Ten spin-polarized electrons on Haldane's sphere at 2l = 20 with V₁ repulsion

N = 10 spin-polarized electrons share the 21 orbitals of one Landau level on a sphere, a finite shell with l = 10. That is one flux quantum below the value 2l = 2 N + 1 of the anti-Pfaffian ν = 1/2 state. With n_m the number of pairs of angular momentum 2l − m (m odd), and Haldane's pseudopotentials V_m as coefficients,
H = n₁.
Bound the ground-state energy E.

Bounds are rounded outwards (lower ones down, upper ones up), and the certificate's constant down. Gaps come from the printed numbers, and the shares of the excess are rounded to sum to 100%.

The 10 numbers n_m ≥ 0 sum to 45. Spread evenly over the pair states they give 8.36, the mean energy of all 352,716 states. The occupations 100001111100000011110 of the L_z orbitals give E ≤ 5.09. An unrestricted determinant (90 ms) gives E ≤ 4.65. The best vector in 9,686 occupation states (0.4 s) gives E ≤ 3.17. Gaps to the best upper bound are given as shares of the 5.19 gained below that mean.

Minimizing ⟨H⟩ over mean n_m, under conditions that every state obeys, bounds E from below. The rank-k density multipole has the square G_k = 10 + 2 Σ R_k(m) n_m ≥ 0, where the 6j symbol in R_k(m) = 21(−1)^m{10 10 20−m; 10 10 k} makes it a polynomial in x = (20 − m)(21 − m)/220 − 1: R₁ = x, R₂ = (660 x² + 3 x − 220)/437.
The G_k with k ≤ 10 leave the bound at the trivial 0.
Each row gives the bound, and the multipole that its minimum violates most, both from unrounded n_m.
conditions | E ≥ | gap | worst multipole | time
G_k, k ≤ 10 | 0.00 | 61% | G₁₁ = −4.8 | 2 ms
G_k, k ≤ 12 | 0.33 | 55% | all ≥ 0 | 3 ms

A rounded certificate for the full linear program subtracts
0.386 G₁ + 0.37 G₂ + 0.204 G₃ + 0.048 G₄ + 0.069 G₉ + 0.15 G₁₀ + 0.16 G₁₁ + 0.068 G₁₂
from H, leaving the constant −14.5500 and pair energies ≥ 0.3302. So E ≥ 45·0.3302 − 14.5500 ≥ 0.30. The best trial state's excess of 2.87 over that sits, by unrounded values, in G₃ (20%), G₁₁ (16%), G₂ (15%), G₁₀ (15%), G₄ (10%) and G₁₂ (9%), with the other 15% in smaller terms. The unrounded certificate, which isn't printed, proves the stronger 0.33.

For cubic O, O†O + OO† has no three-body part, so it constrains the n_m too. Its positivity for O = a†a†a† (T1: 25 blocks up to 4×4, 40 ms) gives 1.67 (gap 29%). Adding O = a†a†a (T2: 29 blocks up to 10×10, 0.1 s) gives 2.56 (gap 12%). In all, 2.56 ≤ E ≤ 3.17, with the lower bound from the run with T2, whose own certificate isn't printed.

The mean n_m at each optimum, and the structure factor from all the unrounded n_m (uncertified):
m | x | spread evenly | linear program | + T1, T2 | best trial
1 | 0.73 | 8.36 | 0.34 | 2.56 | 3.17
3 | 0.39 | 7.50 | 18.72 | 13.39 | 12.50
5 | 0.09 | 6.64 | 4.36 | 6.75 | 6.44
7 | −0.17 | 5.79 | 1.02 | 3.59 | 4.40
9 | −0.40 | 4.93 | 6.50 | 4.72 | 5.36
11 | −0.59 | 4.07 | 5.17 | 5.63 | 5.14
13 | −0.75 | 3.21 | 5.65 | 4.13 | 3.55
15 | −0.86 | 2.36 | 1.92 | 2.55 | 2.25
17 | −0.95 | 1.50 | 1.34 | 1.21 | 1.48
19 | −0.99 | 0.64 | 0 | 0.46 | 0.72
G_k/10 for k = 1, …, 12, linear program: 0, 0, 0, 0, 2.27, 2.23, 1.18, 0.29, 0, 0, 0, 0.
+ T1, T2: 0.00, 0.09, 0.22, 0.46, 1.70, 1.49, 0.85, 0.58, 0.37, 0.22, 0.23, 0.35.
Best trial: 0.03, 0.12, 0.28, 0.61, 1.37, 1.47, 0.84, 0.56, 0.38, 0.28, 0.29, 0.39.

With the same H and other fluxes:
2l | E ≥ | E ≤
18 | 4.00 | 4.56
19 | 3.25 | 3.82
20 | 2.56 | 3.17
21 | 1.94 | 2.30
The cusp E(19) + E(21) − 2E(20) lies between −1.15 and 1.00, which leaves its sign open.